Bounds on the magnetization curve of the mixed-spin (1/2, 1) Heisenberg antiferromagnet on the dice lattice

Spins 1/2 (A sites) and 1 (B sites) sit on the infinite dice lattice (the dual of the tiling 3.6.3.6). Its 2D cell has three sites (A, B1, B2), and B1(1,0) is B1 shifted by (1,0) cells. Each cell's six bonds are equivalent, with J = 1: A–B1, A–B1(1,0), A–B1(0,1), A–B2, A–B2(−1,0), A–B2(0,−1).
H = Σ J Sᵢ·Sⱼ − h Σ Sᶻᵢ counts each bond once, with ħ = 1. Bound the ground-state energy per site e at every h ≥ 0, and the field h* at which all spins become polarized.

Decimal bounds and ranges are rounded outwards (lower ends down, upper ends up). Gaps come from the rounded bounds.

Let c be the mean of ⟨S·S⟩ over the bonds, and m that of ⟨Sᶻ⟩, which by site letter is m = (1/3)m(A) + (2/3)m(B). Then e = 2c − hm. A piece with total spin T has Tᶻ ≤ T, so any rising line under its levels, plotted against T, is an operator inequality in Tᶻ. Averaged over the piece's symmetry copies, it holds for these means in any state. S₁, S₂, … are a piece's spins as listed, and a sum of spins shares its letter with its quantum number.

The bond A–B1 has levels −1, 1/2 at T = 1/2, 3/2, so c ≥ max[−1, (3/2)m(A) + (3/2)m(B) − 7/4].
(a) On the six-arm star {A, B1, B2, B1(1,0), B1(0,1), B2(−1,0), B2(0,−1)}, K = S₂+…+S₇ and T = S₁+K give S₁·K = (1/2)T(T+1) − (1/2)K(K+1) − 3/8. Its lowest level for each T is −1, −3/2, −2, −5/2, −3, −7/2, 3 at T = 1/2, 3/2, 5/2, 7/2, 9/2, 11/2, 13/2, and Tᶻ averages to m(A) + 6m(B). So
  6c ≥ max[−7/2, (13/2)m(A) + 39m(B) − 157/4].
(b) On the square {A, A(1,0), B2, B1(1,0)} (opposite corners first), K = S₁+S₂, L = S₃+S₄ and T = K+L give K·L = (1/2)T(T+1) − (1/2)L(L+1) − (1/2)K(K+1). Its lowest level for each T is −2, −3, −1, 2 at T = 0, 1, 2, 3, and Tᶻ averages to 2m(A) + 2m(B). So
  4c ≥ max[−3, 4m(A) + 4m(B) − 5, 6m(A) + 6m(B) − 7].

Minimizing e under these, with c ≤ 1/2, |m(A)| ≤ 1/2 and |m(B)| ≤ 1, gives a broken line:
h | optimal c | optimal m(A), m(B) | e ≥
0 to 195/32 | −7/12 | −3/10, 29/30 | −7/6 − (49/90)h
195/32 to 117/14 | −1/4 | 1/26, 25/26 | −1/2 − (17/26)h
above 117/14 | 1/2 | 1/2, 1 | 1 − (5/6)h
As e is concave in h, and its slope is at least −5/6, only the corners need proof, each by a positive combination of the inequalities:
  h = 0: e = 2c ≥ −7/6
  h = 195/32: e = (1/32)(12c − 13m(A) − 78m(B)) + (13/8)(c − m(A) − m(B)) ≥ −157/64 − 65/32 = −287/64
  h = 117/14: e = (26/35)(2c − 3m(A) − 3m(B)) + (3/70)(12c − 13m(A) − 78m(B)) ≥ −13/5 − 471/140 = −167/28

Trial states give upper bounds. In the cone state the spins have azimuth 0° at A, 180° at B1, 180° at B2 in every cell, and one polar angle θ. So e ≤ −sin²θ + cos²θ − (5/6)h cos θ, which is least at cos θ = (5/24)h, up to 1.
State 1 has A down and the rest up: c = −1/2 and m = 1/2, so e ≤ −1 − (1/2)h.
State 2 has all spins up: c = 1/2 and m = 5/6, so e ≤ 1 − (5/6)h.

The pieces are added one at a time below. Gaps are relative to 1.000, the size of the trial energy at h = 0. The last column is what the inequalities allow once e is at most the trial energy, before that is rounded.
h | e ≥ from bonds | with (a) | with (b) | e ≤ | gap | m over its saturated value
0 | −2.000 | −1.167 | −1.167 | −1.000 (state 1) | 17% | ≤ 0.69
2 | −3.000 | −2.315 | −2.256 | −2.000 (state 1) | 26% | 0.50 to 0.73
4 | −4.000 | −3.463 | −3.345 | −3.000 (state 1) | 35% | 0.55 to 0.82
6 | −5.000 | −4.612 | −4.434 | −4.000 (state 2) | 43% | 0.56 to 1.00
8 | −6.000 | −5.760 | −5.731 | −5.666 (state 2) | 6.5% | 0.74 to 1.00

Above h = 117/14 the lower bound equals the polarized state's energy, so h* ≤ 117/14. The cone is lower than that state up to h = 24/5. Small tilts εu, with u = 4, −1, −1 on A, B1, B2, do better. As Σ(uᵢ − uⱼ)² is 150, they change a cell's energy by ε²/2 times hΣSᵢuᵢ² − ΣJSᵢSⱼ(uᵢ − uⱼ)² = 10h − 75, which is negative for h < 15/2. So 7.500 ≤ h* ≤ 8.358.